Carrying a lower bound's operators from one molecule to another: 6 electrons in 6 orbitals of CrO₃

CrO₃, trigonal planar at the metal. It lies in the xz plane. Bond lengths in Å: Cr–O2 1.61. We keep 6 electrons in 6 localized RHF/def2-SVP orbitals, and freeze the other 42. Filled in the mean field: 1 = px(O2), 2 = p(O3), 3 = πy(Cr–O2). Empty: 4 = πy*(Cr–O2), 5 = sd(Cr), 6 = sd′(Cr).

Let a_p and b_p remove an up and a down electron from orbital p, and E_pq = a_p†a_q + b_p†b_q. Then H = Σ h_pq E_pq + ½ Σ (pq|rs) (E_pq E_rs − δ_qr E_ps) is defined by these rounded integrals, with h_pq = h_qp and (pq|rs) = (qp|rs) = (rs|pq). Any others are set to zero. That can drop small repulsion integrals, apart from their mean field, which we add to h. With that and the rounding, this H is only a model of the active space. Energies are in millihartree.
h11 = −2732, h22 = −2208, h33 = −2594, h44 = −2313, h55 = −1992, h66 = −1562, h12 = −14, h15 = −14, h16 = −6, h25 = −25, h26 = −5, h34 = 234, h56 = 313
(11|11) = 704, (11|22) = 211, (11|33) = 519, (11|44) = 451, (11|55) = 298, (11|66) = 294, (22|22) = 704, (22|33) = 246, (22|44) = 304, (22|55) = 298, (22|66) = 293, (33|33) = 524, (33|44) = 483, (33|55) = 392, (33|66) = 330, (44|44) = 487, (44|55) = 418, (44|66) = 348, (55|55) = 494, (55|66) = 359, (66|66) = 306
(12|12) = 2, (13|13) = 22, (14|14) = 15, (15|15) = 2, (16|16) = 8, (24|24) = 4, (25|25) = 2, (26|26) = 8, (34|34) = 181, (35|35) = 12, (36|36) = 7, (45|45) = 7, (46|46) = 7, (56|56) = 68
(11|12) = −6, (11|25) = 7, (11|26) = 3, (11|34) = −160, (11|56) = −38, (22|12) = −6, (22|15) = 7, (22|16) = 3, (22|34) = 63, (22|56) = −38, (33|25) = 5, (33|34) = −55, (33|56) = −81, (44|25) = 3, (44|34) = 4, (44|56) = −99, (55|12) = 8, (55|34) = 117, (55|56) = −124, (66|12) = 4, (66|34) = 53, (66|56) = −73
(12|34) = 8, (12|56) = −3, (13|14) = −16, (23|24) = 2, (25|34) = −3, (34|56) = −58, (35|45) = 6, (35|46) = −2, (36|45) = −2, (45|46) = −3

E₀ is the lowest energy of this finite-basis H for 6 electrons with total spin 0. ⟨H⟩ is linear in the moments γ_pq = ⟨E_pq⟩ and Γ(pq|rs) = ⟨E_pq E_rs⟩ − δ_qr γ_ps, the spin-free one- and two-electron reduced density matrices (RDMs). As H is real, we can take the state to be real, with γ_pq = γ_qp and Γ(pq|rs) = Γ(rs|pq) = Γ(qp|sr). Minimizing ⟨H⟩ over all values of the moments that meet a chosen set of necessary conditions is a semidefinite program, and gives a lower bound (the variational 2-RDM method, or bootstrap).

Our operators are the excitations E_pq, the triplet excitations M_pq = √6 b_p†a_q, the singlet pairs S_pq = b_q a_p + b_p a_q, the triplet pairs T_pq = √6 a_q a_p, the hole pairs S† and T†, and c_p = √2 a_p and c†. The square roots only clear fractions. Averaging a state over all directions of its spin leaves γ and Γ unchanged, so we always do so, for trial states too. Then γ and Γ determine the averages of our operators' products. Normal ordering gives
⟨E_pq†E_rs⟩ = δ_pr γ_qs + Γ(qp|rs)
⟨M_pq†M_rs⟩ = 3δ_pr γ_qs − Γ(qp|rs) − 2Γ(qs|rp)
⟨T_pq†T_rs⟩ = Γ(pr|qs) − Γ(ps|qr)

The N-representability conditions that we impose are:
- Sum rules, two for the number of electrons and one for the total spin: Σ γ_pp = 6, Σ_r Γ(pq|rr) = 5γ_pq and Σ_r Γ(pr|rq) = −γ_pq.
- Box bounds: 0 ≤ γ_pp ≤ 2, 0 ≤ Γ(pp|qq) ≤ 4, and any other γ is within ±1 and Γ within ±2.
- ⟨A†A⟩ ≥ 0 for each single operator A above.
- The square O†O has ⟨O†O⟩ ≥ 0 for every real combination O of the operators in a chosen basis, so that their moment matrix ⟨A†B⟩ is positive semidefinite. It has a block for each type of operator, and the constant 1 counts as type E. Complete blocks give the P (S, T), Q (S†, T†) and G (E, M) conditions.

This H is small enough to diagonalize, so we do that first. To make a trial state, we take the main kets of the exact lowest state, and optimize and round their amplitudes. This trial state, which we don't normalize, gives an upper bound. In its kets, pq creates the singlet pair a_p†b_q† + a_q†b_p†, and pp creates a_p†b_p†.
ψ = 50|11 22 33⟩ − 17|11 22 44⟩ + 2|11 22 34⟩ − |11 22 55⟩ − |22 33 44⟩
Its energy is U ≈ −9341.338, and its correlation energy, counted from its first ket, is 61. The orbitals hold 2.00, 2.00, 1.79, 0.21, 0.00 and 0.00 electrons. By the gap we mean U minus the lower bound, and by a gain or loss a rise or fall of the lower bound. We also solve with complete blocks beforehand, and use that bound and E₀ to judge our progress and decide when to stop.

We start from 57 operators, and add 11 by a quick search that, after each solve, takes the candidate with the highest estimated gain per operator. That gives this basis:
Complete blocks: M, S†
Block E: E11, E34, E43, E55, E56
Block T: T35, T36, T45, T46
Block T†: T13†, T14†
The bound is then −9382.6.

At each step we look for single operators or small groups that would rule out the current minimizer, and shortlist them, mainly by cheap estimates that use ψ. We try each candidate by solving again, and keep the one that raises the bound most per operator. Those that we show or work through are picked afterwards: the winner, and a sample that favours large gains and violations. Choices are made before rounding, and ties or very near ties are broken arbitrarily. Gains, losses and computed bounds follow from the rounded gaps, so a very small gain or loss shows as zero. Moments, matrix entries, weights and other diagnostics are each rounded from unrounded values, so they can disagree in the last digits, or show as zero when small. Numbers are computed in floating point unless they are called proved. Proved bounds are rounded outwards, and the windows between them come from the printed numbers, as do percentages. By the minimizer we mean the optimal moments, taken near their analytic centre if they aren't unique.

The dual solution is a certificate: it writes ⟨H⟩ as the bound plus nonnegative terms, such as weighted squares. A term's slack is its value in ψ, so the slacks add up to the gap and show where the bound, or ψ, falls short. In a tight certificate, an operator's square can therefore have a large weight only if the operator nearly annihilates ψ. A certificate's split into squares isn't unique, so squares that we quote in different places can come from different splits.

Step 1. The gap is 41.3. We try 30 candidates.
Slack in each block or other part of the certificate, leaving out any that rounds to zero: single operators 3.7, E 15.3, M 14.6, S† 7.7.
Terms with most slack, taking at most one from each block: the square of E34 − 0.79 E56 + 0.52 E55 + 0.46 E43 + … with weight 96 has 15; the square of M54 + 0.51 M24 + 0.51 M64 − 0.28 M35 + … with weight 8.9 has 10; the square of S34† − 0.55 S33† − 0.27 S44† + 0.07 S26† + … with weight 93 has 5.
As a check, we then solve for each operator not yet in block E, with these gains: the constant → 23.6; E12 → 1.2; E13 → 0.0; E14 → 0.0; E15 → 0.0; E16 → 0.2; E21 → 1.2; E22 → 34.1; E23 → 0.0; E24 → 0.0; E25 → 1.5; E26 → 2.3; E31 → 0.0; E32 → 0.0; E33 → 22.2; E35 → 0.0; E36 → 0.0; E41 → 0.0; E42 → 0.0; E44 → 1.1; E45 → 0.0; E46 → 0.0; E51 → 0.0; E52 → 2.9; E53 → 0.0; E54 → 0.0; E61 → 0.1; E62 → 0.7; E63 → 0.0; E64 → 0.0; E65 → 17.5; E66 → 2.1.
And for each not yet in block T†: T12† → 0.0; T15† → 0.0; T16† → 0.0; T23† → 0.1; T24† → 0.1; T25† → 0.0; T26† → 0.0; T34† → 0.0; T35† → 0.1; T36† → 0.0; T45† → 0.1; T46† → 0.0; T56† → 0.0.
The best of these is also the best of our candidates. We keep E22, which counts the electrons in p(O3). To see why E11 and E22 go together, note that E11|11 22 33⟩ = E22|11 22 33⟩. So this ket of ψ is annihilated by E11 − E22. Its square averages to 0.001 in ψ, against 4.0 for E11 alone. The new certificate has E22 in the square of E34 − 0.58 E11 + 0.51 E22 + 0.44 E55 + …, with weight 113.

Step 2. The gap is 7.20. We try 31 candidates.
Terms with most slack: the square of M35 − 0.99 M24 − 0.97 M54 − 0.62 M23 + … with weight 3.4 has 2.8; the square of E34 + 0.48 E55 − 0.41 E11 + 0.35 E43 + … with weight 163 has 1.6.
As a check, we then solve for each operator not yet in block E, with these gains: the constant → 3.62; E12 → 2.51; E13 → 0.00; E14 → 0.00; E15 → 0.25; E16 → 0.88; E21 → 0.99; E23 → 0.00; E24 → 0.00; E25 → 2.71; E26 → 1.31; E31 → 0.00; E32 → 0.00; E33 → 1.76; E35 → 0.00; E36 → 0.00; E41 → 0.00; E42 → 0.00; E44 → 0.16; E45 → 0.00; E46 → 0.00; E51 → 0.05; E52 → 1.93; E53 → 0.00; E54 → 0.00; E61 → 0.13; E62 → 0.46; E63 → 0.00; E64 → 0.00; E65 → 3.10; E66 → 3.97.
And for each not yet in block T†: T12† → 0.00; T15† → 0.00; T16† → 0.00; T23† → 0.15; T24† → 0.16; T25† → 0.00; T26† → 0.00; T34† → 0.00; T35† → 0.09; T36† → 0.01; T45† → 0.01; T46† → 0.04; T56† → 0.00.
The best of these is also the best of our candidates. We keep E66, which counts the electrons in sd′(Cr). The new certificate has E66 in the square of E34 + 0.51 E55 − 0.5 E11 + 0.33 E66 − 0.22 E56 + …, with weight 159, and its cross terms with E66 supply −23 of the coefficient −146 of Γ(56|66) in ⟨H⟩.

If a square averages to −v at the minimizer, forcing it up to zero should raise the bound by about kv²/2, where k is its stiffness. A new operator often gains more than that, since it allows other squares too. One extra solve gives the stiffness of every square: 1/k = gᵀ(∇²Φ)⁻¹g, where g is the gradient of that average with respect to the independent moments, and Φ = −μ Σ log det is the interior-point solver's barrier, summed over the blocks and scalar inequalities, at the central path's point with μ = gap/200.

Step 3. The gap is 3.23. We try 29 candidates, and show 9.
Terms with most slack: the square of M35 − 0.62 M24 − 0.54 M23 + 0.32 M45 + … with weight 12 has 1.0; the square of E34 + 0.52 E55 − 0.45 E11 + 0.39 E22 + … with weight 165 has 0.9.
add | lowest eigenvector of the enlarged matrix | eigenvalue −v | eigenvector's square in ψ | k | kv²/2 | gain
1 | 0.6 E56 + 0.4 E22 + 0.2 E66 − 0.7 + … | −0.0037 | 0.00011 | 15000 | 0.10 | 0.43
E25 | 0.7 E25 − 0.6 E34 − 0.3 E43 + 0.09 E11 + … | −0.13 | 0.018 | 77 | 0.65 | 0.95
E26 | 0.7 E26 − 0.6 E34 − 0.3 E55 + 0.2 E11 + … | −0.025 | 0.0022 | 130 | 0.04 | 0.09
E35, E42, E53 | E35 + 0.1 E42 + 0.04 E53 | −0.032 | 0.039 | 300 | 0.15 | 0.26
E52 | 0.9 E34 + 0.3 E43 + 0.3 E55 − 0.1 E52 + … | −0.030 | 0.036 | 460 | 0.21 | 0.93
S33, S44, S55 | 0.7 S55 + 0.7 S44 + 0.3 S33 | −0.14 | 0.001 | 110 | 1.1 | 0.73
S34, S44, S55 | 0.7 S55 + 0.7 S34 + 0.3 S44 | −0.073 | 0.019 | 260 | 0.69 | 0.55
T23 | T45 + 0.2 T35 + 0.1 T23 − 0.07 T46 + … | −0.030 | 0.050 | 180 | 0.08 | 0.19
T24† | 0.7 T13† + 0.7 T24† − 0.2 T14† | −0.0068 | 0 | 230 | 0.01 | 0.02
We keep E25, which moves an electron from sd(Cr) to p(O3). Since E25 puts an electron into the nearly full p(O3), it nearly annihilates ψ, and its square averages to about 0 there. The new certificate has E25 in the square of E34 − E11 + 0.95 E22 + 0.35 E43 − 0.2 E25 + …, with weight 29, and its cross terms with E25 supply −4.2 of the coefficient −6 of Γ(25|34) in ⟨H⟩.

In tables, O combines the new operators, and perhaps some already in the basis, so that its square has a negative average at the minimizer.

Steps 4 to 6, showing only what we keep:
step | gap | add | O | ⟨O†O⟩ | in ψ | gain
4 | 2.280 | E33 | E34 + 0.4 E55 + 0.39 E22 + 0.35 E43 − 0.33 E11 − 0.12 E33 | −0.0046 | 0.0022 | 0.711
5 | 1.569 | 1 | E56 + 0.56 E22 + 0.5 E66 − 1.1 | −0.0037 | 0.00040 | 0.222
6 | 1.347 | S33, S44, S55 | S55 + 0.9 S44 + 0.3 S33 | −0.21 | 0.004 | 0.595

With 8 operators added, the gap is 0.752. We stop here, and accept this gap against the 0.347 that complete blocks would leave. We try removing each operator in turn, and drop 19 that add little. We keep these, with a gap of 0.811:
Block E: 1, E11, E22, E25, E33, E34, E43, E55, E56, E66
Block M: all but M11, M32, M51 and M52
Block S: S33, S44, S55
Block S†: S11†, S13†, S14†, S22†, S25†, S33†, S34†, S44†, S55†, S66†
Block T†: T13†, T14†

The sum-of-squares certificate for the conditions that we chose, rounded to rational numbers and verified in exact arithmetic, proves E₀ ≥ −9342.149. These are some of its main squares:
weight | operator | slack
187 | E34 − 0.46 E56 − 0.39 E11 + 0.56 + … | 0.09
29 | M56 − 0.37 M44 + 0.33 M55 − 0.32 M65 + … | 0.01
14 | S33† + 0.89 S25† − 0.84 S34† + 0.3 S44† + … | 0.04
11 | S55 + 0.46 S44 + 0.18 S33 | 0.004
Since E56 takes an electron from the nearly empty sd′(Cr), it nearly annihilates ψ, and its square averages to about 0 there.
Note that S33†|11 22 44⟩ = S44†|11 22 33⟩. These kets have amplitudes −17 and 50 in ψ, so they cancel in S33† + 0.34 S44†. Its square averages to 0.0016 in ψ, against 0.41 for S33† alone.
Note that S44|11 22 44⟩ = S33|11 22 33⟩. These kets have amplitudes −17 and 50 in ψ, so they cancel in S44 + 0.34 S33. Its square averages to 0.0016 in ψ, against 0.41 for S44 alone.

With the trial state, we have proved −9342.149 ≤ E₀ ≤ −9341.338, a window of 0.811, or 1.3% of ψ's correlation energy. Our earlier diagonalization gave E₀ ≈ −9341.544, so the lower bound is off by 0.605 and the upper by 0.206.

The next molecule: The singlet CH₂FN (SMILES N[C]F). It lies in the xy plane. Bond lengths in Å: N–C 1.30. We keep 6 electrons in 6 localized RHF/cc-pVDZ orbitals, and freeze the other 18. Filled in the mean field: 1 = pz(F), 2 = πz(N–C), 3 = p(F). Empty: 4 = outer p(F), 5 = outer pz(F), 6 = πz*(N–C). Outer orbitals lie beyond the valence shells. We choose molecules whose active orbitals, when localized, have the same pattern of σ and π bonds, if any. We number each one's orbitals to match the last as well as we can, by their integrals and mean-field density, and carry each operator over by those numbers. H now has these integrals:
h11 = −3554, h22 = −2111, h33 = −3592, h44 = −1612, h55 = −1603, h66 = −1940, h12 = −10, h15 = 627, h16 = −276, h25 = −80, h26 = 73, h34 = 640, h56 = 238
(11|11) = 851, (11|22) = 258, (11|33) = 788, (11|44) = 652, (11|55) = 712, (11|66) = 368, (22|22) = 579, (22|33) = 255, (22|44) = 254, (22|55) = 252, (22|66) = 434, (33|33) = 897, (33|44) = 726, (33|55) = 668, (33|66) = 352, (44|44) = 636, (44|55) = 580, (44|66) = 332, (55|55) = 638, (55|66) = 344, (66|66) = 555
(12|12) = 3, (13|13) = 42, (14|14) = 18, (15|15) = 164, (16|16) = 40, (25|25) = 4, (26|26) = 94, (34|34) = 173, (35|35) = 19, (36|36) = 3, (45|45) = 29, (46|46) = 2, (56|56) = 27
(11|12) = −12, (11|15) = −217, (11|16) = 118, (11|25) = 22, (11|26) = −46, (11|34) = −202, (11|56) = −93, (22|12) = −7, (22|15) = −9, (22|16) = −31, (22|25) = 6, (22|26) = 92, (22|34) = −4, (22|56) = 26, (33|12) = −11, (33|15) = −204, (33|16) = 108, (33|25) = 20, (33|26) = −40, (33|34) = −239, (33|56) = −85, (44|12) = −7, (44|15) = −149, (44|16) = 79, (44|25) = 16, (44|26) = −33, (44|34) = −166, (44|56) = −64, (55|12) = −8, (55|15) = −160, (55|16) = 89, (55|25) = 17, (55|26) = −40, (55|34) = −157, (55|56) = −73, (66|12) = 13, (66|15) = −31, (66|16) = −37, (66|25) = −7, (66|26) = −55, (66|34) = −28, (66|56) = 26
(12|15) = 10, (12|16) = −8, (12|25) = −2, (12|26) = −13, (12|34) = 8, (12|56) = 4, (13|14) = −12, (13|24) = 2, (13|35) = −13, (13|36) = 10, (13|45) = 29, (13|46) = −6, (14|35) = 18, (14|36) = −5, (14|45) = −5, (14|46) = 4, (15|16) = −57, (15|25) = −8, (15|26) = 6, (15|34) = 132, (15|56) = 47, (16|25) = 6, (16|26) = 5, (16|34) = −50, (16|56) = −27, (24|45) = 2, (25|26) = 11, (25|34) = −8, (25|56) = −7, (26|34) = 7, (34|56) = 42, (35|36) = −5, (35|45) = −6, (35|46) = 4, (36|45) = 6, (45|46) = −4

As before, we first diagonalize H, solve with complete blocks, and make a trial state:
ψ = 1000|11 22 33⟩ − 94|11 33 66⟩ − 48|11 22 44⟩ − 46|22 33 55⟩ − 28|11 26 33⟩ − 28|15 22 34⟩ + 25|22 33 56⟩ − 25|22 33 66⟩ + 16|16 22 34⟩ + 7|13 22 45⟩ − 7|16 22 33⟩ − 6|11 22 55⟩ − 6|11 33 56⟩ − 6|22 33 44⟩ + 5|11 44 66⟩ + 5|22 44 55⟩ + 5|33 55 66⟩ + 3|11 22 34⟩ + 3|11 25 34⟩ − 3|11 26 34⟩ − 3|12 33 55⟩ + 3|12 33 56⟩ − 3|13 22 46⟩ + 3|15 34 66⟩ + 3|22 34 66⟩ + 2|11 22 56⟩ + 2|15 22 44⟩ − 2|22 44 56⟩ + |15 26 34⟩ − |22 34 56⟩
Its energy is U ≈ −11121.473, and its correlation energy, counted from its first ket, is 48. The orbitals hold 1.99, 1.98, 1.99, 0.01, 0.01 and 0.02 electrons.

With the same 57 operators, the bound is −11412.4 and the gap is 290.9. This is what removing some of them would lose, for the last H and for this one:
operator | loss before | loss now
M14 | 32.0 | 292
M15 | 26.62 | 1625
M36 | 8.71 | 111
M41 | 0.021 | 86
M54 | 2.71 | 72
M61 | 0.042 | 242
S33 | 0.703 | 0.0

Step 1. The gap is 290.9. We try 30 candidates, and show 10.
Terms with most slack: the square of M15 − 0.5 M33 − 0.37 M55 − 0.33 M44 + … with weight 157 has 56; the square of S11† + 0.32 S55† + 0.15 S33† + 0.15 S25† + … with weight 128 has 41; 16(2 − Γ(15|25)) has 32.
The off-diagonal moments that lower the minimizer's energy most, relative to ψ, are Γ(15|34) = −0.91 (−0.13 in ψ; coefficient 264 in ⟨H⟩, counting every term with this moment), Γ(15|33) = 0.24 (0.00 in ψ; coefficient −408 in ⟨H⟩) and Γ(16|33) = −0.48 (−0.03 in ψ; coefficient 216 in ⟨H⟩).
add | eigenvector | −v | in ψ | k | kv²/2 | gain
E12 | 0.7 E12 + 0.5 E34 + 0.3 E66 − 0.1 E55 + … | −0.27 | 0.081 | 180 | 6.6 | 7.2
E15 | 0.8 E15 + 0.4 E34 + 0.4 E43 − 0.2 E33 + … | −0.61 | 0.18 | 640 | 119 | 150.3
E21 | 0.6 E21 − 0.5 E25 + 0.4 E34 + 0.3 E66 + … | −0.22 | 0.086 | 250 | 6.1 | 10.5
M51 | 0.8 M25 + 0.6 M51 − 0.2 M15 + 0.1 M34 + … | −4.2 | 1.8 | 25 | 221 | 94.9
M52 | 0.8 M15 + 0.6 M52 + 0.07 M43 + 0.04 M61 + … | −4.1 | 2.0 | 23 | 193 | 32.7
S12 | 0.8 S55 − 0.6 S12 + … | −3.3 | 0.82 | 46 | 250 | 28.9
S12† | 0.8 S12† − 0.5 S55† − 0.2 S11† + 0.08 S34† + … | −2.7 | 1.1 | 55 | 200 | 43.0
T35† | 0.8 T13† + 0.5 T35† − 0.3 T14† | −0.19 | 0.019 | 300 | 5.4 | 8.0
T36† | 0.7 T13† − 0.7 T36† − 0.07 T14† | −1.1 | 0.02 | 92 | 56 | 39.0
T45† | T13† − 0.3 T45† − 0.03 T14† | −0.45 | 0.39 | 210 | 21 | 24.8
We keep E15, which moves an electron from outer pz(F) to pz(F). The new certificate has E15 in the square of E15 + 0.3 E34 + 0.27 E22 + 0.18 E43 + …, with weight 531, and its cross terms with E15 supply 187 of the coefficient 264 of Γ(15|34) in ⟨H⟩.

Step 2. The gap is 140.6. We try 30 candidates, and show 9.
Slack by part: box bounds 33, single operators 4, E 25, M 55, S† 24.
Terms with most slack: 16(2 − Γ(15|25)) has 32; the square of S11† + 0.21 S55† + 0.07 S33† + 0.07 S66† + … with weight 200 has 22; the square of E15 + 0.69 E34 + 0.49 E22 − 0.58 + … with weight 408 has 22.
(a) The minimizer has Γ(16|34) = 0.53 (0.07 in ψ; coefficient −100 in ⟨H⟩), Γ(14|36) = −0.46 (−0.03 in ψ; coefficient −10 in ⟨H⟩), Γ(11|33) = 3.70, Γ(13|31) = −1.84, Γ(44|66) = 0.05 and Γ(46|64) = −0.02. For O = T46 + 0.2 T13,
⟨O†O⟩ = [Γ(44|66) − Γ(46|64)] + 0.04[Γ(11|33) − Γ(13|31)] + 0.4[Γ(14|36) − Γ(16|34)] = 0.070 + 0.222 − 0.396 = −0.104, against 0.20 in ψ.
Adding T13 and T46 would give the enlarged matrix the lowest eigenvalue −0.10, whose eigenvector's square has stiffness 320, which suggests a gain of 1.6. They gain 2.7.
(b) The minimizer has Γ(15|25) = 2 (0.01 in ψ; coefficient −16 in ⟨H⟩), γ11 = 1.91, γ55 = 0.04, Γ(11|55) = 0, Γ(15|51) = 0, Γ(22|55) = 0.05 and Γ(25|52) = 0.02. For O = M25 + 0.6 M51,
⟨O†O⟩ = [3γ55 − 2Γ(22|55) − Γ(25|52)] + 0.36[3γ11 − 2Γ(11|55) − Γ(15|51)] − 3.6Γ(15|25) = 0.00 + 2.06 − 7.20 = −5.14, against 2.1 in ψ.
Adding M51 would give eigenvalue −3.9 and stiffness 50, so we expect 380, except that a gain can't exceed the gap. It gains 62.7.
(c) For O = E25 − 0.6 E51,
⟨O†O⟩ = [γ55 + Γ(25|52)] + 0.36[γ11 + Γ(15|51)] − 1.2Γ(15|25) = 0.06 + 0.69 − 2.40 = −1.65, against 0.71 in ψ.
Adding E51 would give eigenvalue −1.3 and stiffness 410, so we expect 346, except that a gain can't exceed the gap. It gains 73.4.
Gains from other candidates: E52 → 34.1; E61 → 46.8; M52 → 32.2; S12 → 30.3; S12† → 32.3; S26† → 12.4.
We keep E51, which moves an electron from pz(F) to outer pz(F). The new certificate has E51 in the square of E15 + 0.62 E34 + 0.16 E51 − 0.62 + …, with weight 479, and its cross terms with E51 supply 155 of the coefficient 164 of Γ(15|15) in ⟨H⟩.

Steps 3 to 10, showing only what we keep:
step | gap | add | O | ⟨O†O⟩ | in ψ | gain
3 | 67.2 | E61 | E34 − 0.3 E61 | −0.10 | 0.15 | 35.8
4 | 31.4 | E16 | E16 − 0.6 E22 + 0.6 E33 | −0.068 | 0.023 | 7.5
5 | 23.85 | E65 | E65 − 0.6 E11 + 0.6 E22 − 0.6 E55 + 0.5 E66 | −0.038 | 0.0021 | 5.42
6 | 18.43 | M51 | M25 − 0.9 M15 + 0.1 M51 | −0.078 | 0.023 | 5.04
7 | 13.39 | E62 | E34 + 0.1 E62 | −0.018 | 0.033 | 2.38
8 | 11.01 | E12 | E12 − 0.7 E55 + 0.5 E66 | −0.020 | 0.028 | 2.30
9 | 8.71 | M32 | M14 − M32 | −0.93 | 0.040 | 1.30
10 | 7.41 | E52 | E34 + 0.06 E51 + 0.05 E43 − 0.04 E52 − 0.03 E61 | −0.0036 | 0.0027 | 0.80

With 10 operators added, the gap is 6.61. We stop here to keep the program small. We try removing each operator in turn, and drop 10 that add little. We keep these, with a gap of 6.66:
Block E: 1, E11, E12, E15, E16, E22, E25, E33, E34, E43, E51, E52, E55, E56, E61, E62, E65, E66
Block M: all but M11, M42 and M52
Block S†: S11†, S22†, S33†, S44†, S55†, S66†

The sum-of-squares certificate for the conditions that we chose, rounded to rational numbers and verified in exact arithmetic, proves E₀ ≥ −11128.14. These are some of its main squares:
weight | operator | slack
763 | E34 + 0.27 E22 + 0.24 E66 − 0.58 + … | 0.3
672 | E15 − 0.21 E16 + 0.12 E22 + 0.11 E66 + … | 0.3
371 | E22 + 0.93 E66 + 0.45 E55 − 2.79 + … | 0.2
148 | S22† + 0.1 S66† + 0.05 S11† + … | 0.1
The sum E22 + E66 counts the electrons in πz(N–C) and πz*(N–C) together, and that number fluctuates much less than its parts: its variance is 0.0052 in ψ, against 0.036 for E22 alone.

With the trial state, we have proved −11128.14 ≤ E₀ ≤ −11121.47, a window of 6.67, or 14% of ψ's correlation energy. Our earlier diagonalization gave E₀ ≈ −11121.66, so the lower bound is off by 6.48 and the upper by 0.19.

Here is a summary, with the gap that each H has if we give it the final basis, or complete blocks:
molecule | gap at first | added | dropped | kept | gap then | with the final basis | with complete blocks
1 | 41.3 | 8 | 19 | 57 | 0.811 | 1.518 | 0.347
2 | 290.9 | 10 | 10 | 57 | 6.66 | 6.66 | 1.108